Lower bounds from spin-reflection positivity for a ring of 7 sites in the attractive Hubbard model

The seven sites have one orbital each, and the seven bonds are 1–2–…–7 and 1–7. The Hamiltonian is H = −t Σ hᵢⱼ + U Σ nᵢ↑nᵢ↓, where hᵢⱼ = Σσ (c†ᵢσ cⱼσ + h.c.) hops along a bond. Here t = 1 and U = −1, so energies are in units of t.

E(N) is the lowest energy of this finite lattice model with N electrons. We certify E(6) and its even neighbours.

Bounds are rounded outwards (lower ones down, upper ones up), unless marked ≈. Differences and percentages come from the printed numbers.

Every multiplet of 6 electrons has a state with three of each spin. Its amplitudes form a 35×35 matrix W, indexed by the up and down occupations a and b. H acts as L(W) = TW + WT + D∘W, where T is the one-body operator for three spinless fermions, ∘ multiplies entries and D(a, b) = −a·b. So D is minus a Gram matrix.

Replacing a Hermitian W by |W| can't raise that term and changes no other, so some lowest state has W₀ ⪰ 0 (Lieb). If W ≻ 0 and L(W) ⪰ eW, then E(6) tr(W₀W) = tr(W₀L(W)) ≥ e tr(W₀W). This matrix form of Barta's bound needs only 35×35 factorizations for 1,225 amplitudes. The one-electron levels are −2, −1.247 (twice), 0.445 (twice) and 1.802 (twice). W = 1 has L(W) = 2T − 3, so the lowest three give e ≈ 2×(−4.494) − 3 = −11.988. The best determinant found gives −10.27363 and a converged Lanczos vector −10.38642. Errors below are measured from the latter, as shares of the correlation energy between the two, 0.11279.

The matrix exp(−βT) is a number-projected BCS state, and multiplying its entries by exp(−gD), a Gutzwiller factor, keeps it positive. With tr W² = 1 and δ = 10⁻⁷ added to the diagonal, the largest e and the Rayleigh quotient bracket E(6) (a dash is below −100):

β | g = 0 | g = 0.05 | g = 0.1 | g = 0.2 | g = 0.3
0.3 | [−11.08, −7.0] | [−11.11, −6.8] | [−11.14, −6.7] | [−11.19, −6.4] | [−11.25, −6.1]
0.5 | [−10.78, −8.6] | [−10.81, −8.5] | [−10.84, −8.3] | [−10.90, −8.0] | [−10.96, −7.7]
0.7 | [−10.59, −9.53] | [−10.63, −9.44] | [−10.66, −9.3] | [−10.72, −9.1] | [−10.78, −8.8]
1.5 | [–, −10.310] | [−28, −10.336] | [−13.7, −10.347] | [−10.456, −10.317] | [−10.52, −10.22]
3 | [–, −10.28] | [−48, −10.329] | [−23, −10.362] | [−14.9, −10.3808] | [−14.2, −10.338]
10 | [–, −10.27] | [–, −10.323] | [−79, −10.357] | [−43, −10.3786] | [−31, −10.339]

The best lower bound here, at β = 1.5 and g = 0.2, errs by 62%, and the best upper bound, at β = 3 and g = 0.2, by 5.0%. The latter state's own lower bound is worse than that of W = 1. Lanczos vectors grown from W = 1 needn't be positive, so δ is tuned for their lower bounds.

steps | least eigenvalue of W | δ | E(6) ≥ | error | E(6) ≤ | error
4 | −0.03 | 0.1 | −10.65 | 234% | −9.669 | 636%
8 | −4×10⁻⁴ | 0.01 | −10.404 | 16% | −10.38621 | 0.19%

After 18 Lanczos steps, W's eigenvalues begin 0.988, 0.084, 0.084, 0.053 and 0.053. With δ = 10⁻⁷ it proves −10.38643 ≤ E(6) ≤ −10.38642, in <0.01 s. Other sectors go the same way.

N | size of W | free electrons | E(N) ≥ | E(N) ≤ | E(N) − E(N − 2)
2 | 7 | −4.000 | −4.1934 | −4.1933 | –
4 | 21 | −6.494 | −7.3237 | −7.3236 | [−3.1304, −3.1302]
6 | 35 | −8.988 | −10.3865 | −10.3864 | [−3.0629, −3.0627]
8 | 35 | −8.098 | −10.6732 | −10.6731 | [−0.2868, −0.2866]
10 | 21 | −7.208 | −10.8657 | −10.8656 | [−0.1926, −0.1924]

So at N = 6 the next pair costs 2.7759 to 2.7763 more than the last, against 3.384 for free electrons.